One electron in HeH₂³⁺, with neighbouring nuclei 0.5 bohr apart

Nuclei of charges 2, 1 and 1 are fixed in that order on a line, 0.5 bohr apart. In atomic units and in the continuum, an electron has h = −∇²/2 − Σ Zₖ/rₖ. Bound its lowest level E.

Final and intermediate bounds are rounded outwards (lower ones down, upper ones up), with their coefficients and those of P rounded in the safe direction. Gaps come from the printed bounds.

1. The united atom. With kinetic shares 1/2, 1/4, 1/4, h is an average of atoms of charge 4, so E ≥ −4²/2 = −8.

2. One function on each nucleus. With K = (κ² − ∇²)/2, each 1/rₖ is K/κ on e^(−κrₖ) and at most K/(2κ) on its K-orthogonal complement (Coulomb Sturmians). In K's inner product their normalized overlap is S = (1 + κd)e^(−κd) at distance d. So h's nth level is at least −κ²/2 if Σ Zₖ + λₙ ≤ 2κ, where λₙ is the nth largest eigenvalue of SₖₗZₗ.
At κ = 3.27, S is at most 0.5137 (d = 0.5) and 0.1623 (d = 1), and λ₁ is at most the largest row sum with the weights 1, 0.85, 0.5:
nucleus 1: 2 + 0.85·0.5137 + 0.5·0.1623 ≤ 2.518
nucleus 2: 1 + (2.5·0.5137)/0.85 ≤ 2.511
nucleus 3: 1 + (0.85·0.5137 + 2·0.1623)/0.5 ≤ 2.523
As 4 + 2.523 ≤ 2·3.27, E ≥ −3.27²/2 ≥ −5.347.

3. Sharing between pairs of nuclei. Take a charge 1 from each end of 1–2 and a charge 1 from each end of 1–3, and share the kinetic energy in proportion to charge. That makes h an average of diatomics h′ with charges 2 and 2. Let R be a diatomic's length, and r₁ and r₂ the distances to its ends. Put ξ = (r₁ + r₂)/R, η = (r₂ − r₁)/R, x = η² and ψ = (ξ + c)^σ·e^(−pξ)P(x), with σ = 4R/(2p) − 1. Then h′ψ/ψ + 2p²/R² = (GP/P − f)/(2r₁r₂), where y = 1/(ξ + c),
f = σ[2pc + σ + 1 − 2(p(c² − 1) + cσ)y + (σ − 1)(c² − 1)y²] and GP = (1 − x)(p²P − 2P′ − 4xP″) + 4xP′.
By Barta's inequality, P > 0 and GP ≥ P·max f prove that h′ is at least −2p²/R². P comes from the power series, and a polynomial is nonnegative on [0, 1] if its coefficients' running sums are.
R = 0.5, p = 0.86: σ = 2/1.72 − 1 ≈ 0.16279, and c = 0.9 gives f ≤ 0.442 + 0.006y + 0.026y² ≤ 0.453 for 0 < y ≤ 1/1.9. P = 1 + 0.14x has GP − 0.453P = 0.0066 + 0.140524x − 0.103544x², with running sums 0.0066, 0.147124, 0.04358. So h′ ≥ −2·0.86²/0.5² ≥ −5.917.
R = 1, p = 1.49: σ = 4/2.98 − 1 ≈ 0.34228, and c = 0.9 gives f ≤ 1.378 − 0.017y + 0.043y² ≤ 1.381 for 0 < y ≤ 1/1.9. P = 1 + 0.41x + 0.05x² has GP − 1.381P = 0.0191 − 0.016069x + 0.131714x² − 0.111005x³, with running sums 0.0191, 0.003031, 0.134745, 0.02374. So h′ ≥ −2·1.49²/1² ≥ −4.441.
Hence E ≥ −(1/2)·5.917 − (1/2)·4.441 = −5.179.

4. A trial state. Put (1 + s)e^(−s) at the centre of charge, with s = 3.4r. Its kinetic energy is (3/14)·3.4², and its potential is 3.4·v(s), with v = 1/s − (1/s + 19/14 + 5s/7 + s²/7)e^(−2s).
Charge 1 at distance 0.125: s = 0.425 and v ≥ 0.62641.
Charge 2 at distance 0.375: s = 1.275 and v ≥ 0.52786.
Charge 1 at distance 0.625: s = 2.125 and v ≥ 0.41366.
So E ≤ (3/14)·3.4² − 3.4·(0.62641 + 2·0.52786 + 0.41366) ≤ −4.648.

Result: −5.179 ≤ E ≤ −4.648. Relative to the trial state's total binding, 4.648, the gaps are 72.1% (united atom), 15.0% (Sturmians) and 11.4% (pairs of nuclei). A Gaussian basis gives −4.894 (uncertified), 0.285 above the lower bound and 0.246 below the upper. The nuclei repel by 3/0.5 + 2 = 8, so the total is at least 2.821, above the −2 of separated nuclei.

Second case. Nuclei of charges 2, 1 and 1 are fixed in that order on a line, 0.8 bohr apart.

1. The united atom. As in the last case.

2. One function on each nucleus.
At κ = 3.09, S is at most 0.2931 (d = 0.8) and 0.0424 (d = 1.6), and λ₁ is at most the largest row sum with the weights 1, 0.55, 0.21:
nucleus 1: 2 + 0.55·0.2931 + 0.21·0.0424 ≤ 2.171
nucleus 2: 1 + (2.21·0.2931)/0.55 ≤ 2.178
nucleus 3: 1 + (0.55·0.2931 + 2·0.0424)/0.21 ≤ 2.172
As 4 + 2.178 ≤ 2·3.09, E ≥ −3.09²/2 ≥ −4.775.

3. Sharing between pairs of nuclei. Take a charge 1 from each end of 1–2 and a charge 1 from each end of 1–3, and share the kinetic energy in proportion to charge. That makes h an average of diatomics h′ with charges 2 and 2.
R = 0.8, p = 1.25: σ = 3.2/2.5 − 1 = 0.28, and c = 0.9 gives f ≤ 0.989 − 0.008y + 0.039y² ≤ 0.996 for 0 < y ≤ 1/1.9. P = 1 + 0.283x + 0.024x² has GP − 0.996P = 0.0005 + 0.0078195x + 0.0514085x² − 0.0375x³, with running sums 0.0005, 0.0083195, 0.059728, 0.022228. So h′ ≥ −2·1.25²/0.8² ≥ −4.883.
R = 1.6, p = 2.14: σ = 6.4/4.28 − 1 ≈ 0.49533, and c = 0.9 gives f ≤ 2.649 − 0.038y + 0.048y² ≤ 2.649 for 0 < y ≤ 1/1.9. P = 1 + 0.965x + 0.256x² has GP − 2.649P = 0.0006 + 0.001429x + 1.1949196x² − 1.1723776x³, with running sums 0.0006, 0.002029, 1.1969486, 0.024571. So h′ ≥ −2·2.14²/1.6² ≥ −3.578.
Hence E ≥ −(1/2)·4.883 − (1/2)·3.578 ≥ −4.231.

4. A trial state. Put e^(−s) at nucleus 1, with s = 2.2r. Its kinetic energy is (1/2)·2.2², and its potential is 2.2·v(s), with v = 1/s − (1/s + 1)e^(−2s).
Charge 2 at the centre: v = 1.
Charge 1 at distance 0.8: s = 1.76 and v ≥ 0.52176.
Charge 1 at distance 1.6: s = 3.52 and v ≥ 0.28296.
So E ≤ (1/2)·2.2² − 2.2·(2 + 0.52176 + 0.28296) ≤ −3.750.

Result: −4.231 ≤ E ≤ −3.750. Relative to the trial state's total binding, 3.750, the gaps are 113% (united atom), 27.3% (Sturmians) and 12.8% (pairs of nuclei). A Gaussian basis gives −4.000 (uncertified). The nuclei repel by 3/0.8 + 2/1.6 = 5, so the total is at least 0.769, above the −2 of separated nuclei.

Third case. Nuclei of charges 2, 1 and 1 are fixed in that order on a line, 2 bohr apart.

1. The united atom. As in the last case.

2. One function on each nucleus.
At κ = 3.01, S is at most 0.0171 (d = 2) and 0.0001 (d = 4), and λ₁ is at most the largest row sum with the weights 1, 0.034, 0.01:
nucleus 1: 2 + 0.034·0.0171 + 0.01·0.0001 ≤ 2.001
nucleus 2: 1 + (2.01·0.0171)/0.034 ≤ 2.011
nucleus 3: 1 + (0.034·0.0171 + 2·0.0001)/0.01 ≤ 1.079
As 4 + 2.011 ≤ 2·3.01, E ≥ −3.01²/2 ≥ −4.531.

3. A ball around each nucleus. For any vector field F, −∇² ≥ div F − F². Take F outward, of size Z(1 − x²) with x = r/a, in disjoint balls of radius a, and zero outside. In a ball that leaves the potential −W, with W ≤ Z²(1 − x²)²/2 + 2Zx/a + Σ Zₖ/(dₖ − ax), summed over the other nuclei at distances dₖ. That sum is convex, so it lies below its chord. The resulting quartic is convex for x ≥ 0.6, and below that x² − x⁴/2 ≥ 0.82x². Outside the balls the attraction is harmonic, so it peaks on a surface, where it's below W. Hence E ≥ −max W.
Nucleus 1, a = 1.2: the chord runs from 1/2 + 1/4 = 0.75 to 1/0.8 + 1/2.8 ≤ 1.608, so
W ≤ 2.75 + 4.192x − 4x² + 2x⁴ ≤ max(2.75 + 0.6·4.192 − 0.36·3.28, 4.942) = 4.942.
Nucleus 2, a = 0.8: the chord runs from 3/2 = 1.5 to 3/1.2 = 2.5, so
W ≤ 2 + 3.5x − x² + x⁴/2 ≤ max(2 + 0.6·3.5 − 0.36·0.82, 5) = 5.
Nucleus 3, a = 0.8: the chord runs from 1/2 + 2/4 = 1 to 1/1.2 + 2/3.2 ≤ 1.459, so
W ≤ 1.5 + 2.959x − x² + x⁴/2 ≤ max(1.5 + 0.6·2.959 − 0.36·0.82, 3.959) = 3.959.
So E ≥ −5.

4. A trial state. Put e^(−s) at nucleus 1, with s = 2r. Its kinetic energy is (1/2)·2², and its potential is 2·v(s), with v = 1/s − (1/s + 1)e^(−2s).
Charge 2 at the centre: v = 1.
Charge 1 at distance 2: s = 4 and v ≥ 0.24958.
Charge 1 at distance 4: s = 8 and v ≥ 0.12499.
So E ≤ (1/2)·2² − 2·(2 + 0.24958 + 0.12499) ≤ −2.749.

Result: −4.531 ≤ E ≤ −2.749. Relative to the trial state's total binding, 2.749, the gaps are 191% (united atom), 64.8% (Sturmians) and 81.9% (balls). The nuclei repel by 3/2 + 2/4 = 2, so the total is at least −2.531, which doesn't exclude binding below −2.